Raising a lower bound a few Pauli strings at a time: one C–N π bond and one empty orbital of glycolonitrile with its C3–N bond stretched to 2.00 Å

Glycolonitrile (C₂H₃NO, SMILES OCC#N, with its heavy atoms numbered from the left), with its C3–N bond stretched from 1.14 to 2.00 Å. We keep 2 electrons in 3 localized RHF/6-31G orbitals, and freeze the other 28. Filled in the mean field: 1 = π(C3–N). Empty: 2 = π*(C3–N), 3 = p(C3).

Let a_p and b_p remove an up and a down electron from orbital p, and E_pq = a_p†a_q + b_p†b_q. Then H = Σ h_pq E_pq + ½ Σ (pq|rs) (E_pq E_rs − δ_qr E_ps) is defined by these rounded integrals, with h_pq = h_qp and (pq|rs) = (qp|rs) = (rs|pq). Any others are set to zero. That can drop small repulsion integrals, apart from their mean field, which we add to h. With that and the rounding, this H is only a model of the active space. Energies are in millihartree.
h11 = −760, h22 = −606, h33 = −723, h12 = −52, h23 = 1
(11|11) = 420, (11|22) = 394, (11|33) = 433, (22|22) = 534, (22|33) = 339, (33|33) = 596
(12|12) = 147, (13|13) = 20, (23|23) = 10
(11|12) = 52, (22|12) = −98, (33|12) = 122
(13|23) = 13

Number the spin orbitals so that c_p = a_p and c_(p+3) = b_p. The Jordan–Wigner transformation gives each a qubit, with c_j = Z_1⋯Z_(j−1)(X_j + iY_j)/2, so that its occupation is (1 − Z_j)/2. Then H is the average of this sum and its image under the exchange of up and down, j ↔ j + 3:
−624 − 193.5 Z1 − 315.5 Z2 − 332 Z3 + 40.5 Y1Y2 + 40.5 X1X2 + Y2Y3 + X2X3 + 123.5 Z1Z2 + 206.5 Z1Z3 + 105 Z1Z4 + 197 Z1Z5 + 216.5 Z1Z6 + 164.5 Z2Z3 + 133.5 Z2Z5 + 169.5 Z2Z6 + 149 Z3Z6 − 26 Y1Y2Z4 − 26 X1X2Z4 − 54.5 Y1Y2Z3 + 49 Y1Y2Z5 − 61 Y1Y2Z6 − 54.5 X1X2Z3 + 49 X1X2Z5 − 61 X1X2Z6 + 36.75 Y1Y2Y4Y5 + 73.5 Y1Y2X4X5 + 36.75 X1X2X4X5 + 2.5 Y2Y3Y5Y6 + 5 Y2Y3X5X6 + 2.5 X2X3X5X6 + 6.5 Y1Z2Y3Y5Y6 + 6.5 Y1Z2Y3X5X6 + 6.5 X1Z2X3Y5Y6 + 6.5 X1Z2X3X5X6 + 5 Y1Z2Y3Y4Z5Y6 + 10 Y1Z2Y3X4Z5X6 + 5 X1Z2X3X4Z5X6

E₀ is the lowest energy of this finite-basis H for N↑ = 1 up and N↓ = 1 down electrons. ⟨H⟩ is linear in the moments, the expectation values of Pauli strings. As H is real, we can take the state to be real. Then strings with an odd number of Y's have moment zero, and so do those that change N↑ by an odd number. We also average the state over the exchange, so that images have the same moment. Minimizing ⟨H⟩ over all values of the moments that meet a chosen set of necessary conditions is a semidefinite program, and gives a lower bound (the moment or sum-of-squares hierarchy, or bootstrap).

The conditions that we impose are:
- Box bounds: every moment is within ±1.
- The square O†O has ⟨O†O⟩ ≥ 0 for every real combination O of the operators in a chosen basis, so that their moment matrix ⟨A†B⟩ is positive semidefinite. The basis can hold 1 and any string that is quadratic in the fermions: a single Z, or X or Y on each of two qubits with Z's between them, times i if it has one Y. The matrix has two blocks: mixed, for those that change N↑ by one, and same-spin, for the others. A moment enters the program when it first appears in H or in a condition, so a larger basis can bring new unknowns. So we test a candidate on the known part of its matrix, leaving out the operators whose products with it are new moments.
- Sum rules: ⟨(2N↑ − 2)P⟩ = ⟨(2N↓ − 2)P⟩ = 0 for every operator P that the basis can hold, where 2N↑ = 3 − Z1 − Z2 − Z3 and 2N↓ = 3 − Z4 − Z5 − Z6.

This H is small enough to diagonalize, so we do that first. To make a trial state, we take the main kets of the exact lowest state, and optimize and round their amplitudes. This trial state, which we don't normalize, gives an upper bound. Its kets give the qubits in order, with Z = 1 on 0 and Z = −1 on 1.
ψ = 50|100100⟩ − 21|010010⟩ − 9|010100⟩ − 9|100010⟩ − 2|001001⟩
Its energy is U ≈ −1162.012, and its correlation energy, counted from its first ket, is 62. By the gap we mean U minus the lower bound, and by a gain or loss a rise or fall of the lower bound. We also use E₀ to judge our progress and decide when to stop.

We start with these operators in the basis:
Block same-spin: 1
The bound is then −1688.

At each step we look for single operators or small groups that would rule out the current minimizer, and shortlist them, mainly by cheap estimates that use ψ. We try each candidate by solving again, and keep the one that raises the bound most per operator. Those that we show or work through are picked afterwards: the winner, and a sample that favours large gains and violations. Choices are made before rounding, and ties or very near ties are broken arbitrarily. Gains, losses and computed bounds follow from the rounded gaps, so a very small gain or loss shows as zero. Moments, matrix entries, weights and other diagnostics are each rounded from unrounded values, so they can disagree in the last digits, or show as zero when small. Numbers are computed in floating point unless they are called proved. Proved bounds are rounded outwards, and the windows between them come from the printed numbers, as do percentages. By the minimizer we mean the optimal moments, taken near their analytic centre if they aren't unique.

The dual solution is a certificate: it writes ⟨H⟩ as the bound plus nonnegative terms, such as weighted squares. A term's slack is its value in ψ, so the slacks add up to the gap and show where the bound, or ψ, falls short. In a tight certificate, an operator's square can therefore have a large weight only if the operator nearly annihilates ψ. A certificate's split into squares isn't unique, so squares that we quote in different places can come from different splits. In tables, O combines the new operators, and perhaps some already in the basis, so that its square has a negative average at the minimizer.

Step 1. The gap is 526. We try 23 candidates, and show 10.
Terms with most slack, taking at most one from each block: 39(1 + ⟨Z1Z4⟩) has 74; 49(1 − ⟨Y1Y2Z6⟩) has 57; 49(1 − ⟨X1X2Z6⟩) has 57.
The off-diagonal moments that lower the minimizer's energy most, relative to ψ, are ⟨Y1Y2Z6⟩ = 1 (−0.17 in ψ; coefficient −61 in ⟨H⟩, counting every term with this moment), ⟨X1X2Z6⟩ = 1 (−0.17 in ψ; coefficient −61 in ⟨H⟩) and ⟨Y1Y2Z3⟩ = 1 (−0.17 in ψ; coefficient −54.5 in ⟨H⟩).
add | O | ⟨O†O⟩ | in ψ | gain
Y1Y2, X4X5, Z6 | Y1Y2 + X4X5 − Z6 | −3.0 | 2.4 | 93
Y1Y2, Z5 | Y1Y2 + Z5 − 1 | −3.0 | 1.2 | 125
X1X2, Z2, Y4Y5 | Y4Y5 + 0.8 X1X2 + 0.8 Z2 − 1 | −5.1 | 1.2 | 149
X1X2, Y4Y5, Z5 | X1X2 + 0.8 Y4Y5 + 0.8 Z5 − 1 | −5.1 | 1.2 | 149
X1X2, Y4Y5, Z6 | X1X2 + Y4Y5 − Z6 | −3.0 | 2.4 | 93
Z2, Y4Y5 | Z2 + Y4Y5 − 1 | −3.0 | 1.2 | 125
Y2Y3, X2X3, Y5Y6 | Y2Y3 + X2X3 + Y5Y6 + 1 | −8.0 | 2.8 | 7
Y2Y3, Y5Y6, X5X6 | Y2Y3 + Y5Y6 + X5X6 + 1 | −8.0 | 2.8 | 7
X2X3, Y5Y6, X5X6 | X2X3 + Y5Y6 + X5X6 + 1 | −8.0 | 2.8 | 7
Y1Z2Z3Z4Z5Y6, Y2Z3Z4Z5Y6, X2Z3Z4Z5X6 | X2Z3Z4Z5X6 − 0.7 Y1Z2Z3Z4Z5Y6 + 0.7 Y2Z3Z4Z5Y6 | −0.82 | 1.3 | 66
We keep Y1Y2 and Z5.

Step 2. The gap is 401. We try 26 candidates, and show 8.
(a) The minimizer has ⟨Z2Z5⟩ = −1 (0.90 in ψ), ⟨X1X2Z6⟩ = 1 (−0.17 in ψ; coefficient −61 in ⟨H⟩), ⟨X1X2Z5⟩ = −1 (−0.41 in ψ; coefficient 49 in ⟨H⟩), ⟨Z2Z3⟩ = 0.71 and ⟨Z2Z6⟩ = 1. For O = Z2 − Z3 + 0.8 X4X5 + 0.8 Z5,
⟨O†O⟩ = 3.28 − 2⟨Z2Z3⟩ + 1.6⟨X1X2Z5⟩ + 1.6⟨Z2Z5⟩ − 1.6⟨X1X2Z6⟩ − 1.6⟨Z2Z6⟩ = 3.28 − 1.42 − 1.60 − 1.60 − 1.60 − 1.60 = −4.54, against 1.9 in ψ.
Adding Z2, Z3 and X4X5 would constrain ⟨X1X2Z5⟩, ⟨X1X2Z6⟩, ⟨Z2Z6⟩, ⟨Y1Y2X4X5⟩ and ⟨Z2Z5⟩, whose box-bound terms have slack 44 + 41 + 37 + 28 + 8 = 158. They gain 119, and separately they gain 11, 15 and 24.
(b) The minimizer has ⟨Y1Y2Z3⟩ = 0.45 (−0.17 in ψ; coefficient −54.5 in ⟨H⟩) and ⟨Y1Y2X4X5⟩ = −1 (−0.62 in ψ; coefficient 73.5 in ⟨H⟩). For O = X4X5 + 0.8 Y1Y2 − 0.8 Z3,
⟨O†O⟩ = 2.28 + 1.6⟨Y1Y2X4X5⟩ − 1.6⟨X1X2Z6⟩ − 1.28⟨Y1Y2Z3⟩ = 2.28 − 1.60 − 1.60 − 0.58 = −1.50, against 1.8 in ψ.
Adding Z3 and X4X5 would constrain ⟨X1X2Z6⟩, ⟨Z2Z6⟩ and ⟨Y1Y2X4X5⟩, whose box-bound terms have slack 41 + 37 + 28 = 106. They gain 64, and separately they gain 15 and 24.
Gains from other candidates: Z1 → 6; X1X2 and Z6 → 65; iX1Y2 → 9; Z2, X4X5 and Z6 → 119; iY5X6, iX5Y6 and Z6 → 15; iY3Z4X5, iX3Y4 and iX3Z4Y5 → 30.
We keep Z2, Z3 and X4X5.

Step 3. The gap is 282.1. We try 26 candidates, and show 7.
Terms with most slack: the square of Z5 − 0.68 Z3 + 0.64 Y1Y2 + 0.48 X4X5 + … with weight 66 has 71; 37(1 + ⟨Z1Z4⟩) has 71.
(a) The minimizer has ⟨Z1Z6⟩ = 0.87 (−0.66 in ψ), ⟨Z1⟩ = −0.96 and ⟨Z3⟩ = 1. For O = Z3 − Z4 − 1,
⟨O†O⟩ = 3 − 2⟨Z1Z6⟩ − 2⟨Z3⟩ + 2⟨Z1⟩ = 3.00 − 1.74 − 2.00 − 1.92 = −2.66, against 1.0 in ψ.
Adding Z4 gains 91.7.
(b) The minimizer has ⟨Y1Y2Z6⟩ = 1 (−0.17 in ψ; coefficient −61 in ⟨H⟩) and ⟨Y1Y2⟩ = −0.29. For O = X2Z3Z4Z5X6 − 0.8 Y1Z2Z3Z4Z5Y6 + 0.8 iX2Z3Z4Z5Y6,
⟨O†O⟩ = 2.28 − 1.6⟨Y1Y2Z6⟩ − 1.6⟨Z3⟩ + 1.28⟨Y1Y2⟩ = 2.28 − 1.60 − 1.60 − 0.37 = −1.29, against 0.74 in ψ.
Adding Y1Z2Z3Z4Z5Y6, X2Z3Z4Z5X6 and iX2Z3Z4Z5Y6 would constrain ⟨Y1Y2Z6⟩, whose box-bound term has slack 41. They gain 32.5.
Gains from other candidates: Y4Z5Y6 → 1.6; iX4Z5Y6 → 1.9; Y5Y6 → 1.9; X5X6 → 1.4; Z6 → 91.7.
We keep Z4. To see why Z4 and Z5 go together, note that Z4|100100⟩ = −Z5|100100⟩. So this ket of ψ is annihilated by Z4 + Z5. Its square averages to 0.005 in ψ, against 1.0 for Z4 alone. The new certificate has Z4 in the square of Z5 + 0.63 Z4 − 0.62 Z3 + 0.58 Y1Y2 + …, with weight 48.

Step 4. The gap is 190.4. We try 24 candidates, and show 10.
(a) The minimizer has ⟨Y2Y3X5X6⟩ = −1 (0.03 in ψ; coefficient 5 in ⟨H⟩) and ⟨Y1Z2Y3X5X6⟩ = −1 (0.01 in ψ; coefficient 6.5 in ⟨H⟩). For O = iX2Z3Z4Z5Y6 + 0.7 iY3X4 + 0.7 iY3Z4X5,
⟨O†O⟩ = 1.98 + 1.4⟨Y1Z2Y3X5X6⟩ + 1.4⟨Y2Y3X5X6⟩ = 1.98 − 1.40 − 1.40 = −0.82, against 2.0 in ψ.
Adding iX2Z3Z4Z5Y6, iY3X4 and iY3Z4X5 would constrain ⟨Y1Z2Y3X5X6⟩ and ⟨Y2Y3X5X6⟩, whose box-bound terms have slack 7 + 5 = 12. They gain 3.3. The new minimizer satisfies this square mainly by moving ⟨Y2Y3X5X6⟩ from −1 to −0.61.
(b) The minimizer has ⟨X1X2Z5⟩ = −0.78 (−0.41 in ψ; coefficient 49 in ⟨H⟩), ⟨Z2⟩ = 0.90 (0.66 in ψ), ⟨Y1Y2⟩ = −0.44 (−0.17 in ψ; coefficient 40.5 in ⟨H⟩) and ⟨Y1Y2X4X5⟩ = −0.62. For O = Y1Y2 − 0.9 iY1X2 + 0.9 X4X5 + 0.8 Z2,
⟨O†O⟩ = 3.26 − 1.8⟨Z2⟩ + 1.8⟨Y1Y2X4X5⟩ + 1.44⟨Y1Y2⟩ + 1.44⟨X1X2Z5⟩ = 3.26 − 1.62 − 1.12 − 0.63 − 1.12 = −1.23, against 0.11 in ψ.
Adding iY1X2 gains 52.5.
Gains from other candidates: iY1Z2X3 → 2.0; X1X2 and Y4Y5 → 31.3; iX1Y2 → 15.7; iY2X3 → 2.0; iX2Y3 → 2.0; iY4X5 and Y4Y5 → 67.7; Y4Z5Y6 → 1.7; iX4Y5 → 52.5.
We keep iY1X2. The new certificate has iY1X2 in the square of Z5 + 0.94 Y1Y2 + 0.69 X4X5 − 0.59 iY1X2 + …, with weight 58.

Step 5. The gap is 137.9. We try 24 candidates, and show 9.
Terms with most slack: the square of Z5 + 0.93 Y1Y2 + 0.87 X4X5 + 0.81 Z2 + … with weight 50 has 36; 37(1 + ⟨Y1Y2Y4Y5⟩) has 14.
Off the diagonal, the energy is lowered most by ⟨X1X2Z6⟩ = 0.26 (−0.17 in ψ; coefficient −61 in ⟨H⟩), ⟨Y1Y2Z6⟩ = 0.22 (−0.17 in ψ; coefficient −61 in ⟨H⟩) and ⟨X1X2Z5⟩ = −0.82 (−0.41 in ψ; coefficient 49 in ⟨H⟩).
add | O | ⟨O†O⟩ | in ψ | gain
Y1Z2Y3 | iY1X2 − 0.9 Y1Z2Y3 − 0.5 Y1Y2 | −0.33 | 1.4 | 0.4
X1X2 | X4X5 + 0.8 X1X2 + 0.6 Z2 | −0.58 | 0.51 | 32.7
iY2X3 | iY2X3 + 0.8 Z2 − 0.8 Z3 | −1.1 | 1.4 | 2.0
X2X3 | X2X3 − 0.8 Z3 + 0.7 Z4 + 1.1 | −1.2 | 1.3 | 0.7
iX2Y3 | iX2Y3 − 0.8 Z2 + 0.8 Z3 | −1.1 | 1.4 | 2.0
iX4Y5 | Z2 + X4X5 + 0.5 iX4Y5 − 0.5 | −0.26 | 0.52 | 7.6
iX4Z5Y6 | X4X5 + 0.8 iX4Z5Y6 + 0.6 Z2 | −0.58 | 1.5 | 1.9
X5X6 | X5X6 + 0.8 Z4 + 0.8 | −1.1 | 1.4 | 0.7
Y1Z2Z3Y4, Y1Z2Z3Z4Y5, X3Z4Z5X6 | X3Z4Z5X6 − 0.7 Y1Z2Z3Y4 − 0.7 Y1Z2Z3Z4Y5 | −0.82 | 1.9 | 4.6
We keep X1X2. The new certificate has X1X2 in the square of Z5 + 0.82 Y1Y2 + 0.79 X4X5 + 0.45 X1X2 + …, with weight 52, and its cross terms with X1X2 supply 47 of the coefficient 49 of ⟨X1X2Z5⟩ in ⟨H⟩.

Step 6. The gap is 105.2. We try 24 candidates, and show 10.
(a) The minimizer has ⟨Y2Y3⟩ = −1 (0.00 in ψ; coefficient 1 in ⟨H⟩), ⟨Z1Y2Y3⟩ = −1 (0.00 in ψ; coefficient 0 in ⟨H⟩) and ⟨Z1⟩ = −0.25. For O = iX1Z2Y3 − 0.8 iY1X2 + 0.8 X1X2,
⟨O†O⟩ = 2.28 + 1.6⟨Z1Y2Y3⟩ + 1.6⟨Y2Y3⟩ + 1.28⟨Z1⟩ = 2.28 − 1.60 − 1.60 − 0.32 = −1.24, against 1.4 in ψ.
Adding iX1Z2Y3 would constrain ⟨Y2Y3⟩ and ⟨Z1Y2Y3⟩, whose box-bound terms have slack 0 + 0 = 0. It gains 2.0.
(b) The minimizer has ⟨X2X3⟩ = −1 (0.00 in ψ; coefficient 1 in ⟨H⟩), ⟨Z2⟩ = 0.64 and ⟨Z1Z2⟩ = −0.62. For O = Y1Y2 − 0.8 iY1Z2X3 − 0.4 iY1X2 − 0.4 X1X2,
⟨O†O⟩ = 1.96 + 1.6⟨X2X3⟩ − 0.8⟨Z2⟩ + 0.8⟨Z1Z2⟩ − 0.32⟨Z1⟩ = 1.96 − 1.60 − 0.51 − 0.50 + 0.08 = −0.57, against 0.84 in ψ.
Adding iY1Z2X3 would constrain ⟨X2X3⟩, whose box-bound term has slack 0. It gains 1.9.
Gains from other candidates: X1Z2X3 → 0.8; iY2X3 → 1.9; Y2Y3, Y5Y6 and X5X6 → 4.4; Y4Y5 → 20.8; iX4Z5Y6 → 1.3; iX5Y6 → 1.9; Y1Z2Z3Y4, Y1Z2Z3Z4Y5 and X3Z4Z5X6 → 4.5; iX2Z3Z4Z5Y6, iY3X4 and iY3Z4X5 → 3.3.
We keep Y4Y5.

Step 7. The gap is 84.4. We try 42 candidates, and show 5.
Off the diagonal, the energy is lowered most by ⟨X1X2X4X5⟩ = −0.88 (−0.62 in ψ; coefficient 36.75 in ⟨H⟩), ⟨Y1Z2Y3X4Z5X6⟩ = −1 (−0.06 in ψ; coefficient 10 in ⟨H⟩), ⟨Y1Y2Z6⟩ = −0.02 (−0.17 in ψ; coefficient −61 in ⟨H⟩) and ⟨X1X2Z6⟩ = −0.02 (−0.17 in ψ; coefficient −61 in ⟨H⟩).
Gains from some candidates: iY1Z2X3 → 2.0; iX1Z2Y3 → 2.0; Y2Y3, Y5Y6 and X5X6 → 5.0; X2X3 → 1.1; Y1Z2Z3Y4, Y1Z2Z3Z4Y5 and X3Z4Z5X6 → 4.6.
A larger group can help where its members can't. So when progress is slow, we may also add many of a block's operators at once, and repeatedly drop those that the certificate needs least. Of the groups along the way that are small enough for one step (never over 14) and keep over 15% of the gain that the pruning starts with, we take the one that gains most per operator. Blocks that lack fewer than four operators are left out. A dash means that the operators added gain too little to be worth pruning, or that pruning left no such group.
block | missing operators | gain from all | group left by pruning | its gain | per operator
same-spin | 21 | 46.3 | Z1, X1Z2X3, Y2Y3, X2X3, Y4Z5Y6, Y5Y6, X5X6 | 32.6 | 4.7
mixed | 36 | 84.4 | iY1Z2Z3X4, iY1Z2Z3Z4X5, Y1Z2Z3Z4Y5, X1Z2Z3X4, iX1Z2Z3Y4, X1Z2Z3Z4X5, Y2Z3Y4, Y2Z3Z4Y5, iX2Z3Y4, X2Z3Z4X5, iX2Z3Z4Y5, iY3Z4Z5X6, iX3Z4Z5Y6 | 37.6 | 2.9
We keep Z1, X1Z2X3, Y2Y3, X2X3, Y4Z5Y6, Y5Y6 and X5X6.

If a square averages to −v at the minimizer, forcing it up to zero should raise the bound by about kv²/2, where k is its stiffness. A new operator often gains more than that, since it allows other squares too. One extra solve gives the stiffness of every square: 1/k = gᵀ(∇²Φ)⁻¹g, where g is the gradient of that average with respect to the independent moments, and Φ = −μ Σ log det is the interior-point solver's barrier, summed over the blocks and scalar inequalities, at the central path's point with μ = gap/200. These estimates can be a poor guide, so we leave them out at steps where box bounds account for much of the gap.

Step 8. The gap is 51.8. We try 22 candidates, and show 10.
(a) The minimizer has ⟨X1Z2X3X4Z5X6⟩ = −1 (−0.06 in ψ; coefficient 5 in ⟨H⟩) and ⟨Z3⟩ = 0.81. For O = Y3Y4 − 0.8 X1Z2Z3Z4Z5X6 − 0.6 iX3Y4,
⟨O†O⟩ = 2 + 1.6⟨X1Z2X3X4Z5X6⟩ − 1.2⟨Z3⟩ = 2.00 − 1.60 − 0.97 = −0.57, against 0.70 in ψ.
Adding X1Z2Z3Z4Z5X6, Y3Y4 and iX3Y4 would give the enlarged matrix the lowest eigenvalue −0.28, whose eigenvector's square has stiffness 120, which suggests a gain of 4.7. They gain 1.9.
(b) The minimizer has ⟨Z1⟩ = −0.41, ⟨Z1Z3⟩ = −0.60 and ⟨Y1Z2Y3X4Z5X6⟩ = −0.44. For O = X1Z2X3 + 0.8 X4Z5X6 + 0.6 iX1Z2Y3 − 0.002 Y1Z2Y3,
⟨O†O⟩ = 2.000004 + 1.6⟨X1Z2X3X4Z5X6⟩ − 1.2⟨Z3⟩ + 0.004⟨Z1Z3⟩ − 0.0032⟨Y1Z2Y3X4Z5X6⟩ − 0.0024⟨Z1⟩ = 2.00 − 1.60 − 0.97 + 0.00 + 0.00 + 0.00 = −0.57, against 0.70 in ψ.
Adding Y1Z2Y3, iX1Z2Y3 and X4Z5X6 would give eigenvalue −0.70 and stiffness 130, so we expect 32. They gain 10.5, and separately they gain 3.2, 3.5 and 3.2.
Gains from other candidates: iY1Z2X3, Y1Z2Y3 and X4Z5X6 → 10.5; Y1Z2Y3 → 3.2; Y1Z2Y3, X4Z5X6 and iX4Z5Y6 → 10.4; iX1Z2Y3 → 3.5; iY2X3 → 0.1; X4Z5X6 → 3.2; iY5X6 → 0.1; iY1Z2Z3X4, X3Z4Z5X6 and iX3Z4Z5Y6 → 1.9.
We keep Y1Z2Y3, iX1Z2Y3 and X4Z5X6. The new certificate has Y1Z2Y3 in the square of X1Z2X3 + 0.94 iX1Z2Y3 + 0.85 Y4Z5Y6 + 0.75 Y1Z2Y3 + 0.52 X5X6 + …, with weight 3.9, and its cross terms with Y1Z2Y3 supply 3.1 of the coefficient 6.5 of ⟨Y1Z2Y3X5X6⟩ in ⟨H⟩.

Step 9. The gap is 41.3. We try 14 candidates, and show 8.
Terms with most slack: the square of Z2 + 0.99 Z5 + 0.69 Y1Y2 − 0.89 + … with weight 54 has 27.
(a) The minimizer has ⟨X1X2X4X5⟩ = −0.93 (−0.62 in ψ; coefficient 36.75 in ⟨H⟩) and ⟨Z2⟩ = 0.64. For O = X1X2 + 0.8 X4X5 + 0.6 iX1Y2,
⟨O†O⟩ = 2 + 1.6⟨X1X2X4X5⟩ − 1.2⟨Z2⟩ = 2.00 − 1.49 − 0.77 = −0.26, against 0.21 in ψ.
Adding iX1Y2 would give eigenvalue −0.14 and stiffness 61, so we expect 0.6. It gains 2.5.
(b) The minimizer has ⟨Y1Z2Y3Y4Z5Y6⟩ = −0.93 (−0.06 in ψ; coefficient 5 in ⟨H⟩) and ⟨Z3⟩ = 0.70. For O = iX3Z4Z5Y6 + 0.8 iY1Z2Z3X4 − 0.6 Y3Z4Z5Y6,
⟨O†O⟩ = 2 + 1.6⟨Y1Z2Y3Y4Z5Y6⟩ − 1.2⟨Z3⟩ = 2.00 − 1.49 − 0.84 = −0.33, against 0.70 in ψ.
Adding iY1Z2Z3X4, Y3Z4Z5Y6 and iX3Z4Z5Y6 would give eigenvalue −0.16 and stiffness 11, so we expect 0.1. They gain 0.1. The new minimizer satisfies this square mainly by moving ⟨Y1Z2Y3Y4Z5Y6⟩ from −0.93 to −0.72.
Gains from other candidates: iY1Z2X3 → 0.5; iX2Y3 → 0.0; iY4Z5X6 → 0.5; iX4Y5 → 2.5; iY5X6 and iX5Y6 → 0.0; Y1Z2Z3Z4Z5Y6, iY3X4 and X3X4 → 0.1.
We keep iX1Y2. Note that iX1Y2|100100⟩ = −iY1X2|100100⟩. So this ket of ψ is annihilated by iX1Y2 + iY1X2. Its square averages to 0.005 in ψ, against 1.0 for iX1Y2 alone. The new certificate has iX1Y2 in the square of X1X2 + 0.97 iX1Y2 + 0.91 iY1X2 + 0.08 Z2 + …, with weight 221, and its cross terms with iX1Y2 supply 33 of the coefficient 40.5 of ⟨X1X2⟩ in ⟨H⟩.

Step 10. The gap is 38.8. We try 10 candidates, and show 6.
Off the diagonal, the energy is lowered most by ⟨Y1Y2Z6⟩ = −0.01 (−0.17 in ψ; coefficient −61 in ⟨H⟩), ⟨X1X2Z6⟩ = −0.01 (−0.17 in ψ; coefficient −61 in ⟨H⟩) and ⟨Y1Y2Z3⟩ = −0.02 (−0.17 in ψ; coefficient −54.5 in ⟨H⟩).
Gains from some candidates: iY1Z2X3 → 0.7; iY2X3 → 0.0; iY4Z5X6 → 0.7; iY1Z2Z3X4, X3Z4Z5X6 and iX3Z4Z5Y6 → 0.2; iY1Z2Z3Z4Z5X6, Y1Z2Z3Z4Z5Y6 and X3X4 → 0.2; Y1Z2Z3Z4Z5Y6, iY3X4 and X3X4 → 0.2.
We again try pruning whole blocks.
block | missing operators | gain from all | group left by pruning | its gain | per operator
same-spin | 10 | 0.7 | – | – | –
mixed | 36 | 38.8 | iY1Z2Z3X4, iY1Z2Z3Z4X5, Y1Z2Z3Z4Y5, X1Z2Z3X4, X1Z2Z3Z4X5, iY2Z3Z4X5, Y2Z3Z4Y5, X2Z3X4, X2Z3Z4X5, iX2Z3Z4Y5, iY3Z4Z5X6, Y3Z4Z5Y6, X3Z4Z5X6, iX3Z4Z5Y6 | 34.5 | 2.5
We keep iY1Z2Z3X4, iY1Z2Z3Z4X5, Y1Z2Z3Z4Y5, X1Z2Z3X4, X1Z2Z3Z4X5, iY2Z3Z4X5, Y2Z3Z4Y5, X2Z3X4, X2Z3Z4X5, iX2Z3Z4Y5, iY3Z4Z5X6, Y3Z4Z5Y6, X3Z4Z5X6 and iX3Z4Z5Y6.

With 34 operators added, the bound is −1166.32 and the gap is 4.31. We stop here to keep the program small.

Gains from completing one block: same-spin → 4.08; mixed → 4.28.
Putting every allowed operator into the basis would leave a gap of 0.026.

The sum-of-squares certificate for the conditions that we chose, rounded to rational numbers and verified in exact arithmetic, proves E₀ ≥ −1166.33. These are some of its main squares:
weight | operator | slack
60 | Y2Z3Z4Y5 − 0.83 Y1Z2Z3Z4Y5 + 0.7 X2Z3X4 − 0.59 iX2Z3Z4Y5 + … | 0.89
15 | iX3Z4Z5Y6 + 0.89 X3Z4Z5X6 − 0.66 Y3Z4Z5Y6 + 0.56 iY3Z4Z5X6 + … | 0.16
7.0 | X1Z2X3 + 0.83 iX1Z2Y3 + 0.4 Y5Y6 + 0.38 X5X6 + … | 2.01
5.5 | Y1Y2 + 0.95 Z5 − 0.76 iY1X2 + 0.71 Z2 + … | 0.77
5.1 | Y3Z4Z5Y6 − 0.87 iY3Z4Z5X6 − 0.58 Y1Z2Z3Z4Y5 − 0.45 X2Z3Z4X5 + … | 0.48
Note that iX3Z4Z5Y6|100100⟩ = −X3Z4Z5X6|100100⟩. So this ket of ψ is annihilated by iX3Z4Z5Y6 + X3Z4Z5X6. Its square averages to 0.005 in ψ, against 1.0 for iX3Z4Z5Y6 alone.
Note that X1Z2X3|100100⟩ = −iX1Z2Y3|100100⟩. So this ket of ψ is annihilated by X1Z2X3 + iX1Z2Y3. Its square averages to 0.005 in ψ, against 1.0 for X1Z2X3 alone.
Note that Y3Z4Z5Y6|100100⟩ = iY3Z4Z5X6|100100⟩. So this ket of ψ is annihilated by Y3Z4Z5Y6 − iY3Z4Z5X6. Its square averages to 0.005 in ψ, against 1.0 for Y3Z4Z5Y6 alone.

With the trial state, we have proved −1166.33 ≤ E₀ ≤ −1162.01, a window of 4.32, or 7.0% of ψ's correlation energy. Our earlier diagonalization gave E₀ ≈ −1162.04, so the lower bound is off by 4.29 and the upper by 0.03.